Kerr modes with hopping on a graph of five sites and five bonds

The a are boson annihilation operators, with no limit on the numbers n = a†a. Enclose the lowest eigenvalue E₀ of
  (a) H = −4a₁†a₁ − 4a₂†a₂ − 4a₃†a₃ − 4a₄†a₄ − 4a₅†a₅ + 3a₁†²a₁² + a₂†²a₂² + a₃†²a₃² + 2a₄†²a₄² + 3a₅†²a₅² − (12a₁ + 2a₂ + 2a₃ + 12a₄ + 6a₅ + a₂†a₁ + a₃†a₁ + 3a₄†a₂ + 3a₄†a₃ + 3a₅†a₄ + h.c.)
  (b) H = −8a₁†a₁ − 2a₂†a₂ − 2a₃†a₃ − 8a₄†a₄ − 4a₅†a₅ + a₁†²a₁² + 3a₂†²a₂² + 3a₃†²a₃² + a₄†²a₄² + 3a₅†²a₅² − (12a₁ + 6a₂ + 6a₃ + 6a₄ + 12a₅ + 4a₂†a₁ + 4a₃†a₁ + 2a₄†a₂ + 2a₄†a₃ + 2a₅†a₄ + h.c.)
  (c) H = a₁†a₁ − 8a₂†a₂ − 8a₃†a₃ − 8a₄†a₄ + a₅†a₅ + a₁†²a₁² + 3a₂†²a₂² + 3a₃†²a₃² + 2a₄†²a₄² + a₅†²a₅² − (3a₂ + 3a₃ + 3a₄ + 3a₅ + 2a₂†a₁ + 2a₃†a₁ + 6a₄†a₂ + 6a₄†a₃ + 2a₅†a₄ + h.c.)

(a) With |A|² = A†A, put each term that changes the n's into a square:
  |a₁ − a₂|² = a₁†a₁ + a₂†a₂ − (a₂†a₁ + h.c.)
  |a₁ − a₃|² = a₁†a₁ + a₃†a₃ − (a₃†a₁ + h.c.)
  3|a₂ − a₄|² = 3a₂†a₂ + 3a₄†a₄ − (3a₄†a₂ + h.c.)
  3|a₃ − a₄|² = 3a₃†a₃ + 3a₄†a₄ − (3a₄†a₃ + h.c.)
  (1/4)|3a₄ − 4a₅|² = (9/4)a₄†a₄ + 4a₅†a₅ − (3a₅†a₄ + h.c.)
  6|−2 + a₁|² = 24 + 6a₁†a₁ − (12a₁ + h.c.)
  |−2 + a₂|² = 4 + a₂†a₂ − (2a₂ + h.c.)
  |−2 + a₃|² = 4 + a₃†a₃ − (2a₃ + h.c.)
  6|−2 + a₄|² = 24 + 6a₄†a₄ − (12a₄ + h.c.)
  |−3 + 2a₅|² = 9 + 4a₅†a₅ − (6a₅ + h.c.)
Since a†²a² = n(n − 1), what is left is −65 and a function of each whole number n:
  3n₁(n₁ − 1) − 12n₁ ≥ −18, at n₁ = 2
  n₂(n₂ − 1) − 9n₂ ≥ −25, at n₂ = 5
  n₃(n₃ − 1) − 9n₃ ≥ −25, at n₃ = 5
  2n₄(n₄ − 1) − (73/4)n₄ ≥ −205/4, at n₄ = 5
  3n₅(n₅ − 1) − 12n₅ ≥ −18, at n₅ = 2
The squares are nonnegative, so adding all this gives E₀ ≥ −809/4 = −202.25.

For an upper bound, take coherent states with α = (1.5, 2, 2, 2, 1.5), which replace each a and a† by its α. Then ⟨H⟩ = −4·2.25 − 4·4 − 4·4 − 4·4 − 4·2.25 + 3·5.0625 + 16 + 16 + 2·16 + 3·5.0625 − 24·1.5 − 4·2 − 4·2 − 24·2 − 12·1.5 − 2·3 − 2·3 − 6·4 − 6·4 − 6·3 = −167.625.

Hence −202.25 ≤ E₀ ≤ −167.625, a gap of 21% of the trial energy's depth below the vacuum (at 0).

(b) Take
  2|a₁ − 2a₂|² = 2a₁†a₁ + 8a₂†a₂ − (4a₂†a₁ + h.c.)
  2|a₁ − 2a₃|² = 2a₁†a₁ + 8a₃†a₃ − (4a₃†a₁ + h.c.)
  (1/3)|3a₂ − 2a₄|² = 3a₂†a₂ + (4/3)a₄†a₄ − (2a₄†a₂ + h.c.)
  (1/3)|3a₃ − 2a₄|² = 3a₃†a₃ + (4/3)a₄†a₄ − (2a₄†a₃ + h.c.)
  (1/3)|2a₄ − 3a₅|² = (4/3)a₄†a₄ + 3a₅†a₅ − (2a₅†a₄ + h.c.)
  4|−3 + a₁|² = 36 + 4a₁†a₁ − (12a₁ + h.c.)
  3|−2 + a₂|² = 12 + 3a₂†a₂ − (6a₂ + h.c.)
  3|−2 + a₃|² = 12 + 3a₃†a₃ − (6a₃ + h.c.)
  2|−3 + a₄|² = 18 + 2a₄†a₄ − (6a₄ + h.c.)
  6|−2 + a₅|² = 24 + 6a₅†a₅ − (12a₅ + h.c.)
What is left is −102 and
  n₁(n₁ − 1) − 16n₁ ≥ −72, at n₁ = 8
  3n₂(n₂ − 1) − 16n₂ ≥ −30, at n₂ = 3
  3n₃(n₃ − 1) − 16n₃ ≥ −30, at n₃ = 3
  n₄(n₄ − 1) − 14n₄ ≥ −56, at n₄ = 7
  3n₅(n₅ − 1) − 13n₅ ≥ −21, at n₅ = 3
So E₀ ≥ −311.

For an upper bound, take coherent states with α = (3, 1.5, 1.5, 2.5, 1.5). Then ⟨H⟩ = −8·9 − 2·2.25 − 2·2.25 − 8·6.25 − 4·2.25 + 81 + 3·5.0625 + 3·5.0625 + 39.0625 + 3·5.0625 − 24·3 − 12·1.5 − 12·1.5 − 12·2.5 − 24·1.5 − 8·4.5 − 8·4.5 − 4·3.75 − 4·3.75 − 4·3.75 = −265.375.

Hence −311 ≤ E₀ ≤ −265.375, a gap of 17% of the trial energy's depth below the vacuum (at 0).

(c) Take
  (1/6)|4a₁ − 3a₂|² = (8/3)a₁†a₁ + (3/2)a₂†a₂ − (2a₂†a₁ + h.c.)
  (1/6)|4a₁ − 3a₃|² = (8/3)a₁†a₁ + (3/2)a₃†a₃ − (2a₃†a₁ + h.c.)
  (3/10)|5a₂ − 4a₄|² = (15/2)a₂†a₂ + (24/5)a₄†a₄ − (6a₄†a₂ + h.c.)
  (3/10)|5a₃ − 4a₄|² = (15/2)a₃†a₃ + (24/5)a₄†a₄ − (6a₄†a₃ + h.c.)
  (1/3)|2a₄ − 3a₅|² = (4/3)a₄†a₄ + 3a₅†a₅ − (2a₅†a₄ + h.c.)
  (3/2)|−2 + a₂|² = 6 + (3/2)a₂†a₂ − (3a₂ + h.c.)
  (3/2)|−2 + a₃|² = 6 + (3/2)a₃†a₃ − (3a₃ + h.c.)
  (3/10)|−5 + 2a₄|² = 15/2 + (6/5)a₄†a₄ − (3a₄ + h.c.)
  (1/2)|−3 + 2a₅|² = 9/2 + 2a₅†a₅ − (3a₅ + h.c.)
What is left is −24 and
  n₁(n₁ − 1) − (13/3)n₁ ≥ −7, at n₁ = 3
  3n₂(n₂ − 1) − (37/2)n₂ ≥ −38, at n₂ = 4
  3n₃(n₃ − 1) − (37/2)n₃ ≥ −38, at n₃ = 4
  2n₄(n₄ − 1) − (302/15)n₄ ≥ −304/5, at n₄ = 6
  n₅(n₅ − 1) − 4n₅ ≥ −6, at n₅ = 2
So E₀ ≥ −869/5 = −173.8.

For an upper bound, take coherent states with α = (1.4, 1.8, 1.8, 2.2, 1.4). Then ⟨H⟩ = 1.96 − 8·3.24 − 8·3.24 − 8·4.84 + 1.96 + 3.8416 + 3·10.4976 + 3·10.4976 + 2·23.4256 + 3.8416 − 6·1.8 − 6·1.8 − 6·2.2 − 6·1.4 − 4·2.52 − 4·2.52 − 12·3.96 − 12·3.96 − 4·3.08 = −139.84.

Hence −173.8 ≤ E₀ ≤ −139.84, a gap of 24% of the trial energy's depth below the vacuum (at 0).